A spin glass with local fields on the diamond lattice, repeating every 16 sites

The infinite diamond lattice has sites (0,0,0), (1,1,1), repeated with periods (2,2,0), (2,0,2) and (0,2,2), with metric R² = x² + y² + z². Spins σ = ±1 have H = −Σ J σσ′ − Σ η σ, with bonds on the pairs at R² = 3. The couplings have periods (4,4,0), (4,0,4) and (0,4,4). A cell's sites are a (0,0,0), b (2,2,0), c (1,1,1), d (3,3,1), e (2,0,2), f (0,2,2), g (4,2,2), h (2,4,2), i (3,1,3), j (1,3,3), k (5,3,3), l (3,5,3), m (2,2,4), n (4,4,4), o (3,3,5), p (5,5,5). Two letters name a bond, which may cross into the next cell. Unless listed, J = 1 and η = 0.

Sample 1: J = −1 on bl, fl, hp, mo, mp; η = 1 on d; η = −2 on a, n, o, p; η = 2 on b.
Sample 2: J = −1 on ad, bc, bd, bk, dg, hl, mo, np; η = −1 on b, e, k; η = −2 on a, j; η = 2 on f.
Sample 3: J = −1 on bc, cf, hl, ln; η = −1 on j; η = 1 on b; η = −2 on c, m; η = 2 on n, o.
Sample 4: J = −1 on ac, bk, ce, fj, fo, ln, no; η = −1 on o; η = −2 on b, f, h, l; η = 2 on a, c, i.

Bound each sample's ground-state energy per cell, E₀, over all configurations of the infinite lattice.

Per cell, E = −S + 2W, where S is the sum of the strengths |J| and |η|, and W is that sum over the broken (positive) terms. A loop with a negative product of J, or a path [a…b] with a negative product of J and its two end fields, must break one of these terms. If such loops and paths are weighted so that those through each term add to at most its strength, their total weight is at most W. Those tried here repeat no letter, paths have at most 6 terms, and loops must close in the infinite lattice.

Sample 1 has S = 43. Its shortest candidate has 3 terms ([ad]), and the best weights give W ≥ 1. Breaking ad in every cell would pay for it, but gives [acb] no break. Allowing up to 4, 5, 6 terms (5, 30, 102 candidates) gives 3, 11/2, 7.
The certificate puts weight 1 on [bkn], [dgp], [ajmo], [aimp], [bceo], acflhd, fjhpno. So E₀ ≥ −43 + 2·7 = −29.
Setting σ = −1 only on l, n, o, p breaks eo, fo, gp, hl, kn, a (a single letter is a field), so W = 7 and E₀ = −29. The shortest loops and paths proved 14% of W. A ground state can break terms with spare strength only at zero density, and here these are bd, bl, ei, ek, gi, gk, ln, n.

Sample 2 has S = 41. Its shortest candidates have 3 terms ([bk], [fj]), and the best weights give W ≥ 2. Breaking bk, fj in every cell would pay for these, but gives [acf] no break. Allowing up to 4, 5, 6 terms (10, 24, 82 candidates) gives 3, 9/2, 7.
The certificate puts weight 1 on [bk], [fj], [acf], [adhj]; 1/2 on bdgpnl, bceonl, bceigd, eimpnk, ekgpmo, gimonk. So E₀ ≥ −41 + 2·7 = −27.
Setting σ = +1 only on b, d, f, l, n, o breaks bd, cf, dh, eo, fj, kn, b, so W = 7 and E₀ = −27. The shortest loops and paths proved 29% of W. Strength is spare on ai, aj, fl, fo, hl, hp, jm, e.

Sample 3 has S = 42. Its shortest candidate has 3 terms ([mo]), and the best weights give W ≥ 1. Breaking mo in every cell would pay for it, but gives [bln] no break. Allowing up to 4, 5, 6 terms (8, 31, 89 candidates) gives 5, 5, 7.
The certificate puts weight 1 on [cekn], [mieo]; 1/2 on [mo], [cfj], [jfo], [mpn], [bdac], acbkgi, bdgpnl, bkgphl, flhpmo, [bcfln]. So E₀ ≥ −42 + 2·7 = −28.
Setting σ = −1 only on c, l breaks ac, bl, ce, fl, j, m, so W = 7 and E₀ = −28. The shortest loops and paths proved 14% of W. Strength is spare on ad, ai, aj, dg, dh, gi, hj, jm, no.

Sample 4 has S = 47. Its shortest candidates have 3 terms ([ac], [bc], [cf], [fo]), and the best weights give W ≥ 3. Breaking fo, c in every cell would pay for these, but gives [ajh] no break. Allowing up to 4, 5, 6 terms (15, 54, 154 candidates) gives 5, 15/2, 8.
The certificate puts weight 1 on [bc], [cf], [ajh], [adh], [ieo], [bdgi], [fonl], bkgphl. So E₀ ≥ −47 + 2·8 = −31.
Setting σ = −1 only on b, c, d, f, h, l breaks ad, dg, hj, hp, no, c, o, so W = 8 and E₀ = −31. The shortest loops and paths proved 38% of W. Strength is spare on ac, ai, ce, ek, fj, fl, im, jm, kn, mo, mp, np, l.

All this took 0.7 s.